Lower bounds from smaller clusters, for charges (−2, +3, +3, −4) of masses (2, 1.5, 1.5, 1)

Four point charges move in continuous three-dimensional space, with H = Σ pᵢ²/2mᵢ + Σᵢ<ⱼ qᵢqⱼ/rᵢⱼ and ħ = 1. Particles 1 to 4 have charges −2, +3, +3, −4 and masses 2, 1.5, 1.5, 1. E is the bottom of the spectrum, at zero total momentum, with identical particles symmetric in space. Labels such as 12 name groups of particles. Bound E by splitting H.

Bounds are rounded outwards (lower ones down, upper ones up), with each ν in the sums over pairs rounded down. Gaps, and percentages of them, come from the printed numbers.

If H is split into pieces, E is at least the sum of their ground energies. An attraction −g/r with kinetic energy νk²/2, where the momentum k is conjugate to the separation, has the ground energy −g²/(2ν). An isolated pair has ν = 1/mᵢ + 1/mⱼ:
attracting pairs | g | ν | energy alone
12, 13 | 6 | 7/6 | −108/7
24, 34 | 12 | 5/3 | −43.2

Drop the repulsions (14, 23) and divide each particle's kinetic energy equally among its attractions. Rounded down, the pairs get ν₁₂ = ν₁₃ = 7/12; ν₂₄ = ν₃₄ = 5/6, so E ≥ −½[2 × 36/(7/12) + 2 × 144/(5/6)] ≥ −234.52. Better, particle 1 gives 0.5 to 12 and 0.5 to 13; 2 gives 0.33 to 12 and 0.67 to 24; 3 gives 0.33 to 13 and 0.67 to 34; 4 gives 0.5 to 24 and 0.5 to 34. Then ν₁₂ = ν₁₃ = 0.47; ν₂₄ = ν₃₄ = 0.9466, and E ≥ −½[2 × 36/0.47 + 2 × 144/0.9466] ≥ −228.72.

At zero total momentum p₁ can be eliminated, and any combination Σcₙpₙ with cⱼ − cᵢ = 1 (and c₁ = 0) is conjugate to the separation of i and j. A semidefinite program picks
k₁₂ = p₂ + 0.486p₃ + 0.64p₄, ν₁₂ = 0.72
k₁₃ = 0.486p₂ + p₃ + 0.64p₄, ν₁₃ = 0.72
k₂₄ = −0.417p₂ + 0.179p₃ + 0.583p₄, ν₂₄ = 1.337
k₃₄ = 0.179p₂ − 0.417p₃ + 0.583p₄, ν₃₄ = 1.337
To three decimals, Σνk² is 1.165p₂² + 1.165p₃² + 1.499p₄² + p₂·p₃ + 0.998p₂·p₄ + 0.998p₃·p₄, and twice the kinetic energy is 1.167p₂² + 1.167p₃² + 1.5p₄² + p₂·p₃ + p₂·p₄ + p₃·p₄. Unrounded, the latter minus the former is positive semidefinite. So E ≥ −½[2 × 36/0.72 + 2 × 144/1.337] ≥ −157.71.

A triple can also keep part of a repulsion. Each takes a positive part of the kinetic form, which fixes its three ν (rounded here, with their shares of the isolated values; the rest of each is spent in triples that lack that pair). Its energy is at least inf (hφ)/φ for its Hamiltonian h and any φ > 0 (Barta). Here log φ is a polynomial of 255 terms in compactified distances, and Bernstein expansions verify the infimum. With optimized shares:
123: potential −0.66/r₁₂ − 0.66/r₁₃ + 0.45/r₂₃, with ν₁₂ = 0.1350 (12%), ν₁₃ = 0.1350 (12%), ν₂₃ = 0.0113 (0.85%). Its pair 12 alone would have −1.613, and the triple is above −2.363.
124 (and likewise 134): potential −5.34/r₁₂ − 3.36/r₂₄ + 4/r₁₄, with ν₁₂ = 0.8985 (77%), ν₂₄ = 0.4875 (29%), ν₁₄ = 0.1523 (10%). Its pair 12 alone would have −15.87, and the triple is above −16.101.
234: potential −8.64/r₂₄ − 8.64/r₃₄ + 8.55/r₂₃, with ν₂₄ = 1.162 (70%), ν₃₄ = 1.162 (70%), ν₂₃ = 0.232 (17%). Its pair 24 alone would have −32.12, and the triple is above −35.728.
So E ≥ −2.363 − 2 × 16.101 − 35.728 ≥ −70.30.

From above, 200 correlated Gaussians give E ≤ −64.53, in ball arithmetic. Relative to that energy:
pieces | E ≥ | gap | seconds
pairs, equal shares | −234.52 | 263% | –
pairs, tuned shares | −228.72 | 254% | –
pairs, mixed momenta | −157.71 | 144% | 0.02
triples | −70.30 | 8.9% | 67
Thus −70.30 ≤ E ≤ −64.53, from the row for triples. Triples close 94% of the gap that pairs leave.

The rest is uncertified. The triples' own trial energies add up to −69.98, so up to about 5.5% of their gap comes from bounding them, and the rest from the splitting. With the repulsions dropped, the best triples would give about −154. In the Gaussian state the repulsion is 23.7 (14) and 29.5 (23), or 57% of the pairs' gap of 93.18. Each triple's mean in that state exceeds its bound. The last column is the loss, relative to |E|, of the best splitting without that triple and its copies.
triple | mean | excess, over all copies | loss without it
123 | −1.992 | 0.371 | under 0.5%
124 (×2) | −14.385 | 3.432 | 49%
234 | −33.771 | 1.957 | 48%

The relaxations' optimal ⟨1/r⟩, beside the Gaussian state's:
pairs | coupling | pairs' optimum | triples' optimum | Gaussians
12, 13 | −6 | 8.33 | 4.6 | 3.95
14 | +8 | dropped | 2.8 | 2.96
23 | +9 | dropped | 3.0 | 3.28
24, 34 | −12 | 8.98 | 5.6 | 5.62